An expectation value from energy bounds for a Coulomb-plus-quadratic potential in three dimensions

(a) A particle in three dimensions has H = −∇² + V with V = r² − 6/r (ħ²/2m = 1). E₀ is its lowest energy with angular momentum ℓ = 2. Enclose ⟨r²⟩₀, the average in the eigenstate of energy E₀.
(b) As in (a), with V = 2r² − 6/r.
(c) As in (a), with V = 9r² − 6/r.

Bounds are rounded outwards (lower ones down, upper ones up). Gaps and percentages come from the rounded numbers as printed.

(a) Writing ψ = r²Yf(r), with Y a spherical harmonic, makes f a radial function in 7 dimensions, with ∇²f = f″ + 6f′/r and weight r⁶.

If H + λO ≥ e, then E₀ + λ⟨O⟩₀ ≥ e. With an upper bound on E₀, each sign of λ bounds ⟨O⟩₀ from one side. Here O = r². The state f = e^(−a²r²/2) has ⟨rⁿ⁺²⟩/⟨rⁿ⟩ = (n + 7)/(2a²) and ⟨r⟩ = 16/(5√π·a), and kinetic energy 7a²/2. So ⟨H⟩ = 7a²/2 + 7/(2a²) − 32a/(5√π), which has a minimum near a = 1.16, and a = 6/5 gives E₀ ≤ 126/25 + 175/72 − 192/(25√π) < 3.138. That decimal is used below.

For real W(r), integrating ‖f′ + Wf‖² by parts gives H = A†A + U, with A = d/dr + W and U = V + div W − W², where div W = W′ + 6W/r (it is enough to treat f that vanish near r = 0). As A†A ≥ 0, H ≥ inf U, and a number lies under U if the difference can be written with no negative term.

With λ = 1/2, V becomes 3r²/2 − 6/r. For W = 9r/10 + 1,
  div W = 63/10 + 6/r and W² = 81r²/100 + 9r/5 + 1
  U = 69r²/100 − 9r/5 + 53/10
  U − 33/8 = 69r²/100 − 9r/5 + 47/40 = (69/100)(r − 30/23)² + 1/920 ≥ 0
so H + (1/2)O ≥ 33/8 > 4.12. Hence ⟨O⟩₀ ≥ (33/8 − 3.138)/(1/2) = 987/500 > 1.97.

With λ = −1/5, V becomes 4r²/5 − 6/r. For W = 2r/3 + 1,
  div W = 14/3 + 6/r and W² = 4r²/9 + 4r/3 + 1
  U = 16r²/45 − 4r/3 + 11/3
  U − 29/12 = 16r²/45 − 4r/3 + 5/4 = (16/45)(r − 15/8)² ≥ 0
so H − (1/5)O ≥ 29/12 > 2.41. Hence ⟨O⟩₀ ≤ (29/12 − 3.138)/(−1/5) = 541/150 < 3.61.

So 1.97 ≤ ⟨r²⟩₀ ≤ 3.61, a gap of 106% of the observable's standard deviation (1.54). Numerically (uncertified) ⟨r²⟩₀ ≈ 2.609. On the same scale the lower bound misses it by 41%, and the upper by 65%.

(b) The state f = e^(−a²r²/2) has ⟨rⁿ⁺²⟩/⟨rⁿ⟩ = (n + 7)/(2a²) and ⟨r⟩ = 16/(5√π·a), and kinetic energy 7a²/2. So ⟨H⟩ = 7a²/2 + 7/a² − 32a/(5√π), which has a minimum near a = 1.34, and a = 4/3 gives E₀ ≤ 56/9 + 63/16 − 128/(15√π) < 5.346. That decimal is used below.

With λ = 1, V becomes 3r² − 6/r. For W = 7r/5 + 1,
  div W = 49/5 + 6/r and W² = 49r²/25 + 14r/5 + 1
  U = 26r²/25 − 14r/5 + 44/5
  U − 899/130 = 26r²/25 − 14r/5 + 49/26 = (26/25)(r − 35/26)² ≥ 0
so H + O ≥ 899/130 > 6.91. Hence ⟨O⟩₀ ≥ (899/130 − 5.346) = 10201/6500 > 1.56.

With λ = −1/3, V becomes 5r²/3 − 6/r. For W = r + 1,
  div W = 7 + 6/r and W² = r² + 2r + 1
  U = 2r²/3 − 2r + 6
  U − 9/2 = 2r²/3 − 2r + 3/2 = (2/3)(r − 3/2)² ≥ 0
so H − (1/3)O ≥ 9/2 = 4.5. Hence ⟨O⟩₀ ≤ (9/2 − 5.346)/(−1/3) = 1269/500 < 2.54.

So 1.56 ≤ ⟨r²⟩₀ ≤ 2.54, a gap of 87% of the observable's standard deviation (1.13). Numerically (uncertified) ⟨r²⟩₀ ≈ 1.943. On the same scale the lower bound misses it by 34%, and the upper by 53%.

(c) The state f = e^(−a²r²/2) has ⟨rⁿ⁺²⟩/⟨rⁿ⟩ = (n + 7)/(2a²) and ⟨r⟩ = 16/(5√π·a), and kinetic energy 7a²/2. So ⟨H⟩ = 7a²/2 + 63/(2a²) − 32a/(5√π), which has a minimum near a = 1.88, and a = 11/6 gives E₀ ≤ 847/72 + 1134/121 − 176/(15√π) < 14.516. That decimal is used below.

With λ = 3, V becomes 12r² − 6/r. For W = 3r + 1,
  div W = 21 + 6/r and W² = 9r² + 6r + 1
  U = 3r² − 6r + 20
  U − 17 = 3r² − 6r + 3 = 3(r − 1)² ≥ 0
so H + 3O ≥ 17. Hence ⟨O⟩₀ ≥ (17 − 14.516)/3 = 207/250 = 0.828.

With λ = −1, V becomes 8r² − 6/r. For W = 7r/3 + 1,
  div W = 49/3 + 6/r and W² = 49r²/9 + 14r/3 + 1
  U = 23r²/9 − 14r/3 + 46/3
  U − 66/5 = 23r²/9 − 14r/3 + 32/15 = (23/9)(r − 21/23)² + 1/345 ≥ 0
so H − O ≥ 66/5 = 13.2. Hence ⟨O⟩₀ ≤ (66/5 − 14.516)/(−1) = 329/250 = 1.316.

So 0.828 ≤ ⟨r²⟩₀ ≤ 1.316, a gap of 87% of the observable's standard deviation (0.563). Numerically (uncertified) ⟨r²⟩₀ ≈ 0.9936. On the same scale the lower bound misses it by 29%, and the upper by 57%.